Weighted cluster bounds for the t–J model on the two-leg ladder at n = 1/4

Spin-½ electrons move on an infinite one-dimensional lattice with sites A and B in each cell, and the operators c are projected so that no site is doubly occupied. Each cell's bonds, with the far end's cell offset in brackets, are of two types:
  α (legs): A–A(1), B–B(1)
  β (rungs): A–B
Each site has three bonds.

  H = Σ_bonds [−t T_ij + J(S_i·S_j − (1/4) n_i n_j)],

with T_ij = Σ_σ (c†_iσ c_jσ + h.c.), n_i = n_i↑ + n_i↓ and S_i the spin at i. Here t = 1 and J = 1. There are n = 1/4 electrons per site, or 1/2 per cell, and e is the ground-state energy per site. How well do clusters of 2 to 10 sites bound e from below?

Bounds are rounded outwards (lower ones down, upper ones up), and a tiny safety margin can shift even round values. Unless stated otherwise, gaps and percentages come from the printed numbers.

Single bonds. Sharing each site's terms equally among its bonds writes H − μ Σ n_i, with μ = −3, as a sum of two-site operators h.
  α, 2 per cell: h = −T_12 + S_1·S_2 − 0.25 n_1 n_2 + (n_1 + n_2). With N = 0 to 2 electrons the lowest levels are 0, 0 and 1.
  β, 1 per cell: the same h as α.
A cell has ⟨Σ n_i⟩ = 0.5, so e ≥ [2 × (0) + 0 − 3 × 0.5]/2 = −0.7500.

Upper bounds come from trial states. Uncorrelated sites, filled at random, have energy −3/128. A Fermi sea with one fixed spin direction on each site (a net spin of 0.12 per site) gives e ≤ −0.5683. Matrix-product states of bond dimension 16, 40 and 100 give e ≤ −0.6512, −0.6537 and −0.6542. A gap is the distance from a lower bound to −0.6542, relative to the energy −3/128 + 0.6542 ≈ 0.6308 gained over the uncorrelated sites.

Anderson's clusters. Averaging a ground state over the lattice's symmetries keeps its energy and gives equivalent terms equal means. All sites are equivalent. So if a cluster operator h has the same total coefficient, for each type of term, as one cell of H − μ Σ n_i, then 2e − 0.5μ = ⟨h⟩, which is at least the lowest level λ of h over all sectors of particle number and Sᶻ. Each bound has its own best μ, and a cluster's means refer to a mixture of the lowest states of h with the right density. The table gives the lower bound on e when each total is shared equally, and when the shares are optimized. Sites are named by position, so B1 is site B of cell 1.
row | sites | shape | bonds | largest sector | equal weights | optimized | gap | seconds
(a) | A0 B0 A1 | path | 1α 1β | 6 | −0.8386 | −0.7501 | 15% | <0.1
(b) | A0 B0 A1 B1 | 4-ring | 2α 2β | 12 | −0.7501 | −0.7501 | 15% | <0.1
(c) | A0 A1 B1 A2 | star | 2α 1β | 12 | −0.8661 | −0.7501 | 15% | <0.1
(d) | A0 B0 A1 B1 A2 | 4-ring, one dangling site | 3α 2β | 30 | −0.7517 | −0.7168 | 9.9% | <0.1
(e) | A0 B0 A1 B1 A2 B2 | two 4-rings | 4α 3β | 90 | −0.7257 | −0.7048 | 8.0% | 0.1
(f) | A0 B0 A1 B1 A2 B2 A3 | two 4-rings, one dangling site | 5α 3β | 210 | −0.7426 | −0.7018 | 7.5% | 0.3
(g) | A0 B0 A1 B1 A2 B2 A3 B3 | three 4-rings | 6α 4β | 560 | −0.7275 | −0.7013 | 7.5% | 0.3
(h) | A0 B0 A1 B1 A2 B2 A3 B3 A4 | three 4-rings, one dangling site | 7α 4β | 1680 | −0.7181 | −0.6854 | 4.9% | 2
(i) | A0 B0 A1 B1 A2 B2 A3 B3 A4 B4 | four 4-rings | 8α 5β | 4200 | −0.6918 | −0.6752 | 3.3% | 2
With equal weights (c), (d), (f) and (g) each lose to some smaller cluster. Optimized, (h) with 9 sites beats every equal-weight row.

Number the sites as listed, from 1. Row (d) has bonds α 13 24 35, β 12 34. Its optimized weights, at μ = −2.32, round to
  h = −0.39 T_13 − 0.53 T_24 − 1.08 T_35 − 0.22 T_12 − 0.78 T_34 + 0.31 S_1·S_3 + 0.58 S_2·S_4 + 1.11 S_3·S_5 + 0.29 S_1·S_2 + 0.71 S_3·S_4 + 0.32 n_1 n_3 − 0.06 n_2 n_4 − 0.76 n_3 n_5 + 0.15 n_1 n_2 − 0.4 n_3 n_4 + 0.33 n_1 + 0.51 n_2 + 1.89 n_3 + 1.03 n_4 + 0.88 n_5.
With 0, 1, 2, … electrons the lowest levels are about 0.00, −0.273, −0.274, 0.29, 1.10, 2.48. The proved minimum gives e ≥ [−0.2741 − 2.32 × 0.5]/2 ≥ −0.7171. A separate certificate, not shown, has less rounded coefficients, and its own minimum over all particle numbers gives −0.7168.

Row (e) has bonds α 13 24 35 46, β 12 34 56. Its optimized weights, at μ = −2.44, round to
  h = −2(T_13 + T_24 + T_35 + T_46)/4 − 0.05(T_12 + T_56)/2 − 0.95 T_34 + 2(S_1·S_3 + S_2·S_4 + S_3·S_5 + S_4·S_6)/4 + 0.19(S_1·S_2 + S_5·S_6)/2 + 0.81 S_3·S_4 − 0.5(n_1 n_3 + n_2 n_4 + n_3 n_5 + n_4 n_6)/4 + 0.47(n_1 n_2 + n_5 n_6)/2 − 0.72 n_3 n_4 + 1.52(n_1 + n_2 + n_5 + n_6)/4 + 3.36(n_3 + n_4)/2.
The levels are about 0.00, −0.189, −0.190, 0.22, 0.70, 1.70, 2.87. The proved minimum gives e ≥ [−0.1899 − 2.44 × 0.5]/2 ≥ −0.7050. A separate certificate with less rounded coefficients gives −0.7048.

Row (g) has bonds α 13 24 35 46 57 68, β 12 34 56 78. In its certificate, at μ = −2.15, h is the sum over rows of the coefficient times the average of the operators.
operators | equal share | mean at equal shares (uncertified) | optimized coefficient, rounded
T_ij on α bonds, total −2:
  T_13, T_24, T_57, T_68 | 2/3 | 0.43 | −1
  T_35, T_46 | 1/3 | 0.54 | −1
T_ij on β bonds, total −1:
  T_12, T_78 | 1/2 | 0.31 | 0.15
  T_34, T_56 | 1/2 | 0.52 | −1.15
S_i·S_j on α bonds, total 2:
  S_1·S_3, S_2·S_4, S_5·S_7, S_6·S_8 | 2/3 | −0.01 | 1.18
  S_3·S_5, S_4·S_6 | 1/3 | −0.04 | 0.82
n_i n_j on α bonds, total −0.5:
  n_1 n_3, n_2 n_4, n_5 n_7, n_6 n_8 | 2/3 | 0.02 | −0.11
  n_3 n_5, n_4 n_6 | 1/3 | 0.06 | −0.39
S_i·S_j on β bonds, total 1:
  S_1·S_2, S_7·S_8 | 1/2 | −0.01 | 0.13
  S_3·S_4, S_5·S_6 | 1/2 | −0.05 | 0.87
n_i n_j on β bonds, total −0.25:
  n_1 n_2, n_7 n_8 | 1/2 | 0.01 | 0.44
  n_3 n_4, n_5 n_6 | 1/2 | 0.07 | −0.69
n_i, total 4.3:
  n_1, n_2, n_7, n_8 | 1/2 | 0.17 | 0.16
  n_3, n_4, n_5, n_6 | 1/2 | 0.33 | 4.14
The levels are about 0.00, −0.22, −0.327, −0.330, −0.25, 0.08, 0.51, 1.43, 2.33. The proved minimum gives e ≥ [−0.3300 − 2.15 × 0.5]/2 = −0.7025. A separate certificate with less rounded coefficients gives −0.7013. Equal weights let ⟨T_34⟩ exceed ⟨T_12⟩ by 0.21, and the optimum brings both to about 0.44.

Reweighting (g) gains 0.0262, or 36% of its gap at equal weights. By the unrounded bounds of separate runs, reweighting only n_i gives 85% of that gain, only S_i·S_j gives 77%, only n_i n_j gives 77% and only T_ij gives 55%. Reweighting all but n_i gives 95%, all but S_i·S_j gives over 99%, all but n_i n_j gives over 99% and all but T_ij gives 96%.

The gap 0.0471 of (g) splits among the terms of H by the difference of their uncertified means:
term | coefficient per site | mean in the bound | in the best trial state | part of the gap
T_ij on α bonds | −1 | 0.4381 | 0.3940 | 0.044
S_i·S_j on α bonds | 1 | −0.0221 | −0.0176 | 0.005
n_i n_j on α bonds | −0.25 | 0.0294 | 0.0354 | −0.002
Three smaller terms, not listed, make up −0.000008.

Result: −0.6752 ≤ e ≤ −0.6542, a gap of 3.3%. The lower bound comes from row (i), by a separate certificate that is not shown. The best mean-field energy found, −0.5683, is too high by 0.0859 to 0.1069.